Lower bounds from smaller clusters, for charges (+3, −2, −2, +2) of masses (10, 10, 10, 1) in a plane

Four point charges move in a continuous plane, with H = Σ pᵢ²/2mᵢ + Σᵢ<ⱼ qᵢqⱼ/rᵢⱼ and ħ = 1. Particles 1 to 4 have charges +3, −2, −2, +2 and masses 10, 10, 10, 1. E is the bottom of the spectrum, at zero total momentum, with identical particles symmetric in space. Labels such as 12 name groups of particles. Bound E by splitting H.

Bounds are rounded outwards (lower ones down, upper ones up). Gaps, and percentages of them, come from the printed numbers.

If H is split into pieces, E is at least the sum of their ground energies. An attraction −g/r with kinetic energy νk²/2, where the momentum k is conjugate to the separation, has the ground energy −2g²/ν. An isolated pair has ν = 1/mᵢ + 1/mⱼ:
attracting pairs | g | ν | energy alone
12, 13 | 6 | 0.2 | −360
24, 34 | 4 | 1.1 | −29.09

Drop the repulsions (14, 23) and divide each particle's kinetic energy equally among its attractions. Rounded down, the pairs get ν₁₂ = ν₁₃ = 0.1; ν₂₄ = ν₃₄ = 0.55, so E ≥ −2[2 × 36/0.1 + 2 × 16/0.55] ≥ −1556.4. Better, particle 1 gives 0.5 to 12 and 0.5 to 13; 2 gives all to 12; 3 gives all to 13; 4 gives 0.5 to 24 and 0.5 to 34. Then ν₁₂ = ν₁₃ = 0.15; ν₂₄ = ν₃₄ = 0.5, and E ≥ −2[2 × 36/0.15 + 2 × 16/0.5] = −1088.0.

At zero total momentum p₁ can be eliminated, and any combination Σcₙpₙ with cⱼ − cᵢ = 1 (and c₁ = 0) is conjugate to the separation of i and j. A semidefinite program picks
k₁₂ = p₂ + 0.27p₃ + 0.46p₄, ν₁₂ = 0.1852
k₁₃ = 0.27p₂ + p₃ + 0.46p₄, ν₁₃ = 0.1852
k₂₄ = −0.03p₂ + 0.01p₃ + 0.97p₄, ν₂₄ = 0.537
k₃₄ = 0.01p₂ − 0.03p₃ + 0.97p₄, ν₃₄ = 0.537
To three decimals, Σνk² is 0.199p₂² + 0.199p₃² + 1.089p₄² + 0.199p₂·p₃ + 0.196p₂·p₄ + 0.196p₃·p₄, and twice the kinetic energy is 0.2p₂² + 0.2p₃² + 1.1p₄² + 0.2p₂·p₃ + 0.2p₂·p₄ + 0.2p₃·p₄. Unrounded, the latter minus the former is positive semidefinite. So E ≥ −2[2 × 36/0.1852 + 2 × 16/0.537] ≥ −896.8.

A triple can also keep part of a repulsion. Each takes a positive part of the kinetic form, which fixes its three ν (rounded here, with their shares of the isolated values; the rest of each is spent in triples that lack that pair). Its energy is at least inf (hφ)/φ for its Hamiltonian h and any φ > 0 (Barta). Here log φ is a polynomial of 255 terms in compactified distances, and Bernstein expansions verify the infimum. With optimized shares:
123: potential −5.04/r₁₂ − 5.04/r₁₃ + 4/r₂₃, with ν₁₂ = 0.1632 (82%), ν₁₃ = 0.1632 (82%), ν₂₃ = 0.1392 (70%). Its pair 12 alone would have −311.3, and the triple is above −397.17.
124 (and likewise 134): potential −0.96/r₁₂ − 4/r₂₄ + 3/r₁₄, with ν₁₂ = 0.03653 (18%), ν₂₄ = 0.57762 (53%), ν₁₄ = 0.48890 (44%). Its pair 24 alone would have −55.40, and the triple is above −56.51.
No attraction goes to 234. So E ≥ −397.17 − 2 × 56.51 ≥ −510.2.

From above, 200 correlated Gaussians give E ≤ −497.4, in ball arithmetic. Relative to that energy:
pieces | E ≥ | gap | seconds
pairs, equal shares | −1556.4 | 213% | –
pairs, tuned shares | −1088.0 | 119% | –
pairs, mixed momenta | −896.8 | 80% | 0.02
triples | −510.2 | 2.6% | 75
Thus −510.2 ≤ E ≤ −497.4, from the row for triples. Triples close 97% of the gap that pairs leave.

The rest is uncertified. The triples' own trial energies add up to −504.2, so up to about 47% of their gap comes from bounding them, and the rest from the splitting. With the repulsions dropped, the best triples would give about −868. In the Gaussian state the repulsion is 47.3 (14) and 200 (23), or 62% of the pairs' gap of 399.4. Each triple's mean in that state exceeds its bound. The last column is the loss, relative to |E|, of the best splitting without that triple and its copies.
triple | mean | excess, over all copies | loss without it
123 | −392.99 | 4.18 | 54%
124 (×2) | −52.25 | 8.52 | 19%

The relaxations' optimal ⟨1/r⟩, beside the Gaussian state's:
pairs | coupling | pairs' optimum | triples' optimum | Gaussians
12, 13 | −6 | 130 | 96 | 98.0
14 | +6 | dropped | 8.2 | 7.89
23 | +4 | dropped | 47 | 49.9
24, 34 | −4 | 29.8 | 11 | 8.20